Bosons with three-body repulsion on the two-leg ladder at fixed chemical potential: moment bootstrap

Each site of the infinite two-leg ladder holds any number of bosons, n = b†b. A site has 2 leg bonds and 1 rung bond.
H = −Σ_leg (b_i†b_j + h.c.) − ½ Σ_rung (b_i†b_j + h.c.) + 8 Σ n_i(n_i − 1) + (4/3) Σ n_i(n_i − 1)(n_i − 2) − 8 Σ n_i.
Bound e, the lowest energy per site over all particle numbers.

Bounds and proved ranges are rounded outwards (lower ends down, upper ends up). Gaps come from the rounded bounds.

For a first lower bound, dropping (b_i − b_j)†(b_i − b_j) ≥ 0 from every bond leaves 8n(n − 1) + (4/3)n(n − 1)(n − 2) − (21/2)n on each site. For n = 0, 1, 2, … this convex function starts 0, −21/2, −5, 49/2, so e ≥ −21/2.

Trial states give the upper bounds −8 from mean-field theory, which has n = 1; −8.1858 from a product of clusters of 4 sites; −8.0934, −8.2285, −8.2852 and −8.2871 from matrix-product states of bond dimension 2, 4, 8 and 12.

The bootstrap works with the moments of a large periodic lattice's ground state, which stays a ground state when averaged over the space group, complex conjugation and the global phase. Let 1 be a neighbour of site 0 across a leg bond and 2 be a neighbour across a rung bond, and average over the choices. Then
e = −8⟨n⟩ + 8⟨b†²b²⟩ + (4/3)⟨b†³b³⟩ − 2⟨b₀†b₁⟩ − ½⟨b₀†b₂⟩.
Minimizing this under constraints that the ground state obeys gives a lower bound. For any operators O, the matrix ⟨O†O′⟩ is positive (positivity), and ⟨[H, O]⟩ = 0 (stationarity). As no O can lower the energy, the matrix G(O, O′) = ½⟨O†[H, O′] + O′†[H, O]⟩ is positive too (stability). For example,
G(b, b) = 8⟨n⟩ − 16⟨b†²b²⟩ − 4⟨b†³b³⟩ + 2⟨b₀†b₁⟩ + ½⟨b₀†b₂⟩
G(b†, b†) = −8 + 24⟨n⟩ + 28⟨b†²b²⟩ + 4⟨b†³b³⟩ − 2⟨b₀†b₁⟩ − ½⟨b₀†b₂⟩
G(n, n) = 2⟨b₀†b₁⟩ + ½⟨b₀†b₂⟩
G(b², b²) = −40⟨b†³b³⟩ − 8⟨b†⁴b⁴⟩ + 4⟨b₀†²b₀b₁⟩ + ⟨b₀†²b₀b₂⟩
G(b†b², b†b²) = −8⟨b†²b²⟩ − 56⟨b†³b³⟩ − 36⟨b†⁴b⁴⟩ − 4⟨b†⁵b⁵⟩ + 4⟨b₀†²b₀b₁⟩ + ⟨b₀†²b₀b₂⟩ + 2⟨b₀†³b₀²b₁⟩ + ½⟨b₀†³b₀²b₂⟩
G(b†², b†²) = 240⟨n⟩ + 336⟨b†²b²⟩ + 104⟨b†³b³⟩ + 8⟨b†⁴b⁴⟩ − 8⟨b₀†b₁⟩ − 2⟨b₀†b₂⟩ − 4⟨b₀†²b₀b₁⟩ − ⟨b₀†²b₀b₂⟩
G(b, b†b²) = −8⟨b†²b²⟩ − 24⟨b†³b³⟩ − 4⟨b†⁴b⁴⟩ + 2⟨b₀†²b₀b₁⟩ + ½⟨b₀†²b₀b₂⟩

The first rung is positivity for the operators 1, b₀², b₀³, and b, b† and n on site 0 and its 3 neighbours. Later rungs add stationarity and stability, which grow with the moments in use, and these groups of operators with their adjoints (not counting any that the first rung has):
hops (6 operators): b_i†b_j, n_j on bonds at site 0
far (48 operators): b within seven steps
two-step (14 operators): b_i†b_k for two-step paths that contain site 0
cubics (32 operators): b_i, n_i b_i, n_i b_j, b_i†b_j² on the hops' bonds
pairs (13 operators): b_i², b_i b_j there
quartics (19 operators): b_i†²b_i², b_i†²b_i b_j, n_i n_j there
integers: ⟨O†(n₀ − m)(n₀ − m − 1)O′⟩ is positive, for m = 0…3 and O of degree 2 or less
Each dual certificate is checked in interval arithmetic. Its residual is controlled by a priori bounds ⟨b†ᵏbᵏ⟩ ≤ 1.7, 1.1, 0.27, 0.13, … for k = 1, 2, …, which follow from G(bᵏ, bᵏ) ≥ 0.

Each row keeps the earlier constraints. Where there was a choice, the first column shows the gap that each candidate would leave, and the best was taken. Gaps to −8.2871 are relative to the size of the best trial state's hopping energy, which is 0.588.
gap if added | added | moments | largest matrix | e ≥ | gap | seconds (other candidates excluded)
– | first rung | 11 | 5 | −10.6954 | 410% | 0.02
– | stationarity and stability | 21 | 5 | −10.6954 | 410% | 0.02
hops 100%, far 410%, two-step 257%, cubics 65%, pairs 410%, quartics 339%, integers 376% | cubics | 77 | 20 | −8.6700 | 65% | 0.04
hops 31%, far 62%, two-step 55%, pairs 65%, quartics 31%, integers 45% | quartics | 125 | 24 | −8.4668 | 31% | 0.06
hops 19%, far 26%, two-step 24%, pairs 28%, integers 26% | hops | 196 | 30 | −8.3998 | 19% | 0.1
far 12%, two-step 14%, pairs 18%, integers 17% | far | 332 | 44 | −8.3580 | 12% | 0.3
two-step 7.1%, pairs 11%, integers 7.3% | two-step | 458 | 44 | −8.3290 | 7.1% | 0.4
pairs 5.5%, integers 5.3% | integers | 466 | 44 | −8.3180 | 5.3% | 0.5
– | pairs | 472 | 44 | −8.3113 | 4.1% | 0.5
The last rung has 25 stationarity equations. Its gap is 13% without hops, 12% without cubics, 11% without far, 11% without stability, 9.5% without quartics, 6.5% without two-step, 5.5% without integers, 5.3% without pairs and 4.5% without stationarity.

Some optimal moments of the first and last rungs follow. They are uncertified, and quantities at an optimum use their unrounded values. Extremizing a moment on the last rung, with the energy held below the best trial state's, proves a range for it. A dash marks a first-rung moment that isn't in e.
moment | first rung | last rung | proved range
⟨n⟩ | 1.156 | 1.008 | 0.992 to 1.032
⟨b†²b²⟩ | 0.181 | 0.060 | 0.032 to 0.111
⟨b₀†b₁⟩ | 1.16 | 0.31 | 0.23 to 0.40
⟨b₀†b₂⟩ | 1.16 | 0.22 | 0.09 to 0.34
⟨n₀n₁⟩ | – | 0.996 | 0.963 to 1.042
⟨b†³b³⟩ | 0.0000 | 0.000001 | −0.0001 to 0.0079
The bounds leave open whether the density is exactly 1. In all, −8.3113 ≤ e ≤ −8.2871. Fitted to the last rung's moments, the operator A ≈ b₀ + 5.73n₀b₀ − 1.64 Σ_leg b_j − 0.74 Σ_rung b_j + 0.84n₀ Σ_leg b_j + 0.39n₀ Σ_rung b_j − 1.15 Σ_leg n_j b_j − 0.69 Σ_rung n_j b_j has ⟨A†A⟩ = 0.039 before rounding, against 1.0 for its first term alone, so its square is a nearly tight constraint.

With stationarity, stability, cubics, quartics and hops added, at other chemical potentials:
coefficient of Σ n | e ≥ | trial state's e | ⟨n⟩
0 | −0.99 | −0.84 | 0.39 to 0.81
−4 | −4.43 | −4.28 | 0.88 to 1.03
−12 | −13.01 | −12.38 | 1.00 to 1.61
−16 | −18.86 | −17.81 | 1.20 to 1.90